Order of two Bloch levels at k = (1/2, −1/2) in an oblique lattice with plane group p2

A particle in the infinite continuum has H = −∇² + V, with

V = −0.3 C₁ + 0.2 C₂
C₁ = cos x
C₂ = cos(x + y)

The coordinates are the phases bᵢ·r of the cell's reciprocal basis, so ∇² = ∂x² + 0.5∂x∂y + 2∂y², with energies in units of ħ²b₁²/2m. Reciprocal vectors G = (h, j) have integer entries, and |G|² = h² + 0.5hj + 2j².

At Bloch vector k = (1/2, −1/2), sector A is even under (x, y) → (−x, −y). Sector B is odd under (−x, −y). Bound their lowest levels, E_A and E_B, and Δ = E_B − E_A.

Bounds are rounded outwards (lower ones down, upper ones up). Percentages, and bounds on Δ for this V, come from the printed numbers.

Term by term, V ≥ v = −(0.3×1 + 0.2×1) = −0.5.

Sector A has symmetrized waves of kinetic energy 0.625, 0.875, 2.375, …, of which six are needed.

function | kinetic energy t | mean square
f₁ = cos(x/2 − y/2) | 0.625 | 1/2
f₂ = cos(x/2 + y/2) | 0.875 | 1/2
f₃ = cos(3x/2 − y/2) | 2.375 | 1/2
f₄ = cos(3x/2 + y/2) | 3.125 | 1/2
f₅ = cos(x/2 + 3y/2) | 5.125 | 1/2
f₆ = cos(3x/2 + 3y/2) | 7.875 | 1/2

C₁f₁ = (1/2) f₂ + (1/2) f₃
C₂f₁ = (1/2) f₄ + (1/2) f₅
Vf₁ = −0.15 f₂ − 0.15 f₃ + 0.1 f₄ + 0.1 f₅
C₁f₂ = (1/2) f₁ + (1/2) f₄
C₂f₂ = (1/2) f₂ + (1/2) f₆
Vf₂ = −0.15 f₁ + 0.1 f₂ − 0.15 f₄ + 0.1 f₆

So f₁ has energy θ = 0.625, and squared couplings (after normalization) w₂ = 0.15² = 0.0225, w₃ = 0.15² = 0.0225, w₄ = 0.1² = 0.01 and w₅ = 0.1² = 0.01. Orthogonal to f₁ and f₂, H ≥ t + v ≥ 2.375 − 0.5 = 1.875. So E = 0.551 is a lower bound if the Schur complement of H − E on f₁ and f₂ is nonnegative. Each other function lowers that by at most the product of its couplings over t + v − E, which leaves 1/2 × [[a, b], [b, c]], with
a = 0.074 − 0.0225/1.324 − 0.01/2.074 − 0.01/4.074 ≥ 0.0497
c = 0.424 − 0.0225/2.074 − 0.01/6.824 ≥ 0.4116
|b| = |−0.15 + 0.015/2.074| ≤ 0.1428
As a > 0 and ac ≥ b², E_A ≥ 0.551. From above, f₁ + u f₂ has energy (0.625 − 0.3 u + 0.975 u²)/(1 + u²), and u = 0.37 gives E_A ≤ 0.570.

Sector B starts at t = 0.625, 0.875, 2.375, …, of which six are needed.

function | t | mean square
g₁ = sin(x/2 − y/2) | 0.625 | 1/2
g₂ = sin(x/2 + y/2) | 0.875 | 1/2
g₃ = sin(3x/2 − y/2) | 2.375 | 1/2
g₄ = sin(3x/2 + y/2) | 3.125 | 1/2
g₅ = sin(x/2 + 3y/2) | 5.125 | 1/2
g₆ = sin(3x/2 + 3y/2) | 7.875 | 1/2

C₁g₁ = −(1/2) g₂ + (1/2) g₃
C₂g₁ = (1/2) g₄ − (1/2) g₅
Vg₁ = 0.15 g₂ − 0.15 g₃ + 0.1 g₄ − 0.1 g₅
C₁g₂ = −(1/2) g₁ + (1/2) g₄
C₂g₂ = −(1/2) g₂ + (1/2) g₆
Vg₂ = 0.15 g₁ − 0.1 g₂ − 0.15 g₄ + 0.1 g₆

Here θ = 0.625, and w₂ = 0.15² = 0.0225, w₃ = 0.15² = 0.0225, w₄ = 0.1² = 0.01 and w₅ = 0.1² = 0.01. Keeping g₁ and g₂, with E = 0.505 below 2.375 − 0.5:
a = 0.12 − 0.0225/1.37 − 0.01/2.12 − 0.01/4.12 ≥ 0.0964
c = 0.27 − 0.0225/2.12 − 0.01/6.87 ≥ 0.2579
|b| = |0.15 + 0.015/2.12| ≤ 0.1571
As a > 0 and ac ≥ b², E_B ≥ 0.505. From above, g₁ + u g₂ has energy (0.625 + 0.3 u + 0.775 u²)/(1 + u²), and u = −0.62 gives E_B ≤ 0.533.

So far −0.065 ≤ Δ ≤ −0.018, which already puts B lower. Now let P project on a sector's n functions of least kinetic energy, listed above or not. Ritz's upper bound ignores the rest. Schur's lower bound keeps the couplings to them, but lowers V to −0.5 among them. Aronszajn's lowers W = V + 0.5 ≥ 0 to WP(PWP)⁻¹PW, and also bounds the second level, which Temple's inequality needs.

sector | n | Ritz (upper) | Schur | Aronszajn | Temple | (upper − best lower)/splitting | time
A | 1 | 0.63 | 0.30 | 0.33 | −0.61 | 675% | 3 ms
A | 3 | 0.5586 | 0.5552 | 0.5553 | 0.5317 | 7.4% | 3 ms
A | 7 | 0.55588 | 0.55563 | 0.55563 | 0.55246 | 0.56% | 3 ms
A | 16 | 0.55565285 | 0.55565253 | 0.55565253 | 0.55564230 | 0.00072% | 4 ms
B | 1 | 0.63 | 0.30 | 0.33 | −0.61 | 675% | 4 ms
B | 3 | 0.524 | 0.508 | 0.509 | 0.414 | 34% | 3 ms
B | 7 | 0.51168 | 0.51117 | 0.51118 | 0.50188 | 1.1% | 3 ms
B | 16 | 0.51120476 | 0.51120447 | 0.51120448 | 0.51119191 | 0.00063% | 4 ms

Hence −0.04444837 ≤ Δ ≤ −0.04444777, and B is lower. Among all the levels at this k (uncertified), E_A is band 2 and E_B is band 1.

First-order perturbation theory gives Δ = 0, missing the splitting. Second order gives 0.625 − 0.0225/0.25 − 0.0225/1.75 − 0.01/2.5 − 0.01/4.5 ≈ 0.5159 for A, which is provably too low, by about 89% of |Δ|. For B it gives 0.625 − 0.0225/0.25 − 0.0225/1.75 − 0.01/2.5 − 0.01/4.5 ≈ 0.5159, which is provably too high, by about 11% of |Δ|.

By Hellmann–Feynman, ⟨C⟩ is a level's slope in that term's amplitude. Every term has mean 0 in f₁ and g₁. The means in the converged states are uncertified.

term | mean in state A | in state B
C₁ | 0.38 | 0.53
C₂ | 0.02 | −0.21

Removing any one term leaves a proved |Δ| ≤ 0.000001.